Ground-space overlaps and the gap of a 4-state chain with a matrix-product ground state

On an infinite chain with the states |0⟩, |1⟩, |2⟩, |3⟩, Ω has amplitudes ⋯A(s₁)A(s₂)⋯, where
A(0) = [[1,−1], [−1,−1]]
A(1) = [[0,1], [0,1]]
A(2) = [[0,0], [1,−1]]
A(3) = [[1,0], [−1,1]]
In H = Σhᵢ, each h projects 2 adjacent sites on the kernel of their density matrix in Ω. Bound the bulk gap Δ.

All bounds are rounded outwards (lower ones down, upper ones up). Percentages come from the printed bounds.

The entries of A(s₁)A(s₂) give the 2-site states that occur in Ω:
(1,1): 2|00⟩ − |02⟩ + 2|03⟩ − |10⟩ + |12⟩ − |13⟩ + |30⟩ + |33⟩
(1,2): |02⟩ − |03⟩ − |10⟩ + |11⟩ − |12⟩ + |13⟩ − |30⟩ + |31⟩
(2,1): −|02⟩ − |10⟩ + |12⟩ − |13⟩ + 2|20⟩ − |22⟩ + 2|23⟩ − 2|30⟩ + |32⟩ − 2|33⟩
(2,2): 2|00⟩ − 2|01⟩ + |02⟩ − |03⟩ − |10⟩ + |11⟩ − |12⟩ + |13⟩ + |22⟩ − |23⟩ − |32⟩ + |33⟩
They span 4 of 16 dimensions. Products of length 1 span all 2×2 matrices and 2 sites have exactly 4 zero-energy states. So on any longer stretch those differ only by their end indices, and Ω is the infinite chain's only one.

Lower bounds. Let εₘ be the least nonzero level of m consecutive terms with open ends. Terms more than 1 apart commute, so their products are ≥ 0, and ‖h‖ ≤ 1. Squaring the block and adding its translates, as Knabe did, then gives Δ ≥ (mεₘ − 1)/(m − 1), which no length below makes positive. A semidefinite program also finds a γ for which H² − γH splits into positive m-term pieces and positive distant products, so Δ ≥ γ.
m | largest matrix | εₘ ≥ | unknowns in the program | γ | seconds
2 | 64 | 0.0484 | 67 | fails (≈ −0.055) | 0.06
3 | 256 | 0.0622 | 1830 | 0.0519 | 5
4 | 1024 | 0.0621 | – | not run | 1

The transfer map E(X) = ΣA(s)XA(s)ᵀ is [[2,−1,−1,2], [−2,0,1,2], [−2,1,0,2], [3,−1,−1,4]] on X₁₁,X₁₂,X₂₁,X₂₂. From (x + 1)(x − 5)(x² − 2x − 2) = 0 its top eigenvalue is λ = 5, with left eigenvector L = [[8,−3], [−3,4]] and right R = [[2,1], [1,4]]. The next in modulus is 2.73, so the correlation length is 1.65.

Inner products of n-site ground states are entries of Eⁿ:
E²: [[14,−5,−5,8], [0,1,0,6], [0,0,1,6], [22,−8,−8,18]]
E³: [[72,−27,−27,40], [16,−6,−5,26], [16,−5,−6,26], [130,−48,−48,84]]
E⁴: [[372,−139,−139,196], [132,−47,−48,114], [132,−48,−47,114], [704,−262,−262,404]]
E⁵: [[1888,−707,−707,972], [796,−294,−293,530], [796,−293,−294,530], [3668,−1370,−1370,1976]]
They fix δ = ‖G_XY G_YZ − G_XYZ‖, where G projects on the zero-energy states of adjacent stretches X, Y, Z. Following Fannes, Nachtergaele and Werner, cover the chain by blocks XY of m terms, s = |X| = |Z| sites apart. Each is at least εₘ(1 − G), and those projectors add up to an operator with gap at least 1 − 2δ. Averaging over the s placements gives Δ ≥ (s/m)εₘ(1 − 2δ):
2+1+2 sites: δ ≤ 0.881, no bound
2+2+2 sites: δ ≤ 0.374, Δ ≥ (2/3)·0.0622·0.252 ≥ 0.0104
3+2+3 sites: δ ≤ 0.389, Δ ≥ (3/4)·0.0621·0.222 ≥ 0.0103
Nachtergaele's martingale method instead sorts an excitation by the leftmost site Z at which it leaves the ground space. If YZ has n sites and m terms, X is infinite and δ√n < 1, then Δ ≥ εₘ(1 − δ√n)²/m:
∞+2+1 sites: δ ≤ 0.33, δ√3 ≤ 0.572, Δ ≥ 0.0484·0.428²/2 ≥ 0.00443
∞+3+1 sites: δ ≤ 0.189, δ√4 ≤ 0.378, Δ ≥ 0.0622·0.622²/3 ≥ 0.00802
∞+4+1 sites: δ ≤ 0.103, δ√5 ≤ 0.231, Δ ≥ 0.0621·0.769²/4 ≥ 0.00918

One site has density matrix [[52,−20,−4,21], [−20,24,−3,8], [−4,−3,16,−19], [21,8,−19,38]]/130. A single mode Σₓe^(ikx)(Oₓ − ⟨O⟩)Ω is orthogonal to Ω, so Δ is at most its energy f/S, where f and S are the Fourier sums over all x of ⟨O₀†HOₓ⟩ and of the connected Cₓ = ⟨O₀†Oₓ⟩. Cₓ and S come from unrounded values. The 9 best distinct bounds from the |s⟩⟨t|, with k the best multiple of π/2 or π/3 for each O:
O | ⟨O⟩ | C₀, C₁, C₂ | f | k | S | Δ ≤
|0⟩⟨1| | −2/13 | 136/845, −7/845, 0.00649 | 0.1485 − 0.01792 cos k | 0 | 0.1660 | 0.787
|0⟩⟨2| | −2/65 | 516/4225, −17/4225, 0.0163 | 0.09196 − 0.01009 cos k | 0 | 0.1723 | 0.476
|0⟩⟨3| | 21/130 | 0.266, 0.0616, 0.0336 | 0.234 + 0.00752 cos k | 0 | 0.537 | 0.450
|1⟩⟨0| | −2/13 | 318/845, −7/845, 0.00649 | 0.477 + 0.0128 cos k | π | 289/715 | 1.15
|1⟩⟨1| | 12/65 | 636/4225, 12/4225, 12/4225 | 0.178 − 0.00603 cos k | 0 | 0.168 | 1.03
|1⟩⟨3| | 4/65 | 0.289, 163/8450, 0.00575 | 0.373 + 0.0451 cos k | 0 | 0.356 | 1.18
|3⟩⟨0| | 21/130 | 0.374, 0.0616, 0.0336 | 0.4588 + 0.002886 cos k | 0 | 0.6450 | 0.716
|3⟩⟨1| | 4/65 | 764/4225, 163/8450, 0.00575 | 0.242 + 0.0215 cos k | 0 | 0.248 | 1.07
|3⟩⟨3| | 19/65 | 874/4225, 68/4225, 0.00871 | 0.304 − 0.00805 cos k | 0 | 0.278 | 1.07
Optimizing a plane wave of one tensor that replaces the A's on 1, 2, 3, 4 sites (12, 48, 192, 768 parameters, 3 s) gives Δ ≤ 0.0576, 0.0565, 0.0564, 0.0564 at k = 0.

So 0.0519 ≤ Δ ≤ 0.0564, a width of 8.0% of the upper bound. Overlapping blocks reach 18% of the upper bound, and the martingale method 16%.